C–H stretches of 1,2-cyclobutanedione with 4 quanta

In 1,2-cyclobutanedione (SMILES O=C1CCC1=O), take 2 C–H bonds that share their C atom, namely those of one CH₂ group, and no other motion. With Δrᵢ a bond's extension and Morse parameters a = 1.93 Å⁻¹, let xᵢ = aᵢΔrᵢ ∈ ℝ, pᵢ = −i∂/∂xᵢ and yᵢ = 1 − exp(−xᵢ). Masses, angles and B3LYP/def2-SVP force constants, rounded, give in cm⁻¹

H = 67.5(p₁² + p₂²) − 3.29p₁p₂ + 35800(y₁² + y₂²) + 410y₁y₂.

With eigenvalues E₀ ≤ E₁ ≤ … counted by multiplicity, enclose the cluster E₁₀ to E₁₄, in which the bonds share 4 quanta. All claims are about this model, not about experiment.

Bounds, including derived ones and the highest Ritz value, are rounded outwards (lower ones down, upper ones up), and the fraction paid for each cross term is rounded up. Percentages come from the printed numbers.

Uncoupled, the Morse levels are 3109.019(v + ½) − 67.5(v + ½)². In products of those states the cluster's diagonal energies are 14163.1 for |40⟩, |04⟩; 14570.4 for |31⟩, |13⟩; 14706.2 for |22⟩. Moving one quantum gives elements such as ⟨40|H|31⟩ = −48.4 and ⟨31|H|22⟩ = −59.6; for harmonic bonds 1 and 2 with a single quantum it would be −1.645·23.03 + 205/23.03 = −29.0, where 23.03 is √(35800/67.5). The eigenvalues of this block are the usual local-mode estimate, and are not bounds.

To count levels, pay for each cross term out of its two squares (2|ab| ≤ a² + b²). That leaves 0.975 of the pᵢ² terms and 0.994 of the yᵢ² terms, so H is at least a sum of Morse oscillators with levels 3060.687(v + ½) − 65.8125(v + ½)². It gives E₁₀ ≥ 13954.2, which is 201 too low. But it has just 15 states with at most 4 quanta, and the lowest of the others, |05⟩, proves E₁₅ ≥ 16356.8.

That is 1609 above the highest Ritz value in those 15 products, 14747.58, so Temple's inequality, with that Ritz vector's variance, gives E₁₄ ≥ 14738.19. For the other levels it would divide by spacings inside the cluster. Lehmann's method needs only the outer gap: if (H − λ)(H − 16356.8) is negative on a j-dimensional space, then E_(15−j) > λ. The table gives the distance between Lehmann's and Ritz's bounds before rounding (but with their floating-point margins), for three levels and for the widest in the cluster, which is also given relative to the cluster's spread of 589.

quanta in the basis | functions | E₀ | E₁₀ | E₁₄ | widest | widest/spread | time
≤ 4 | 15 | 9.8×10⁻⁵ | 4.1 | 9.4 | 9.4 | 1.6% | 20 ms
≤ 6 | 28 | 1.8×10⁻⁶ | 0.80 | 0.89 | 2.0 | 0.34% | 20 ms
≤ 8 | 45 | 3.6×10⁻⁷ | 0.026 | 0.023 | 0.051 | 0.0087% | 30 ms
≤ 10 | 66 | 4.0×10⁻⁷ | 0.0014 | 0.00097 | 0.0016 | 0.00027% | 40 ms

The best enclosures are 3075.11938 ≤ E₀ ≤ 3075.11939 and the following. The last column is the Ritz state's weight on products with all quanta in one bond, uncertified.

level | enclosure | block's eigenvalue | which is | weight
E₁₀ | [14155.4544, 14155.4559] | 14156.96 | too high | 0.98
E₁₁ | [14155.9641, 14155.9656] | 14157.49 | too high | 0.99
E₁₂ | [14531.1802, 14531.1820] | 14532.95 | too high | 0.01
E₁₃ | [14577.6073, 14577.6088] | 14579.35 | too high | 0.01
E₁₄ | [14744.7877, 14744.7887] | 14746.40 | too high | 0.0009

The same calculation encloses the lower clusters. The lowest 2 levels of a cluster span [54.223, 54.225] with 1 quantum, [20.031, 20.032] with 2, [3.8594, 3.8596] with 3 and [0.5082, 0.5112] with 4. So for these C–H bonds the span provably shrinks from 1 to 4 quanta.

Gaps and ratios use the printed bounds unless stated. Intermediate decimals and uncertified values are each rounded from full precision.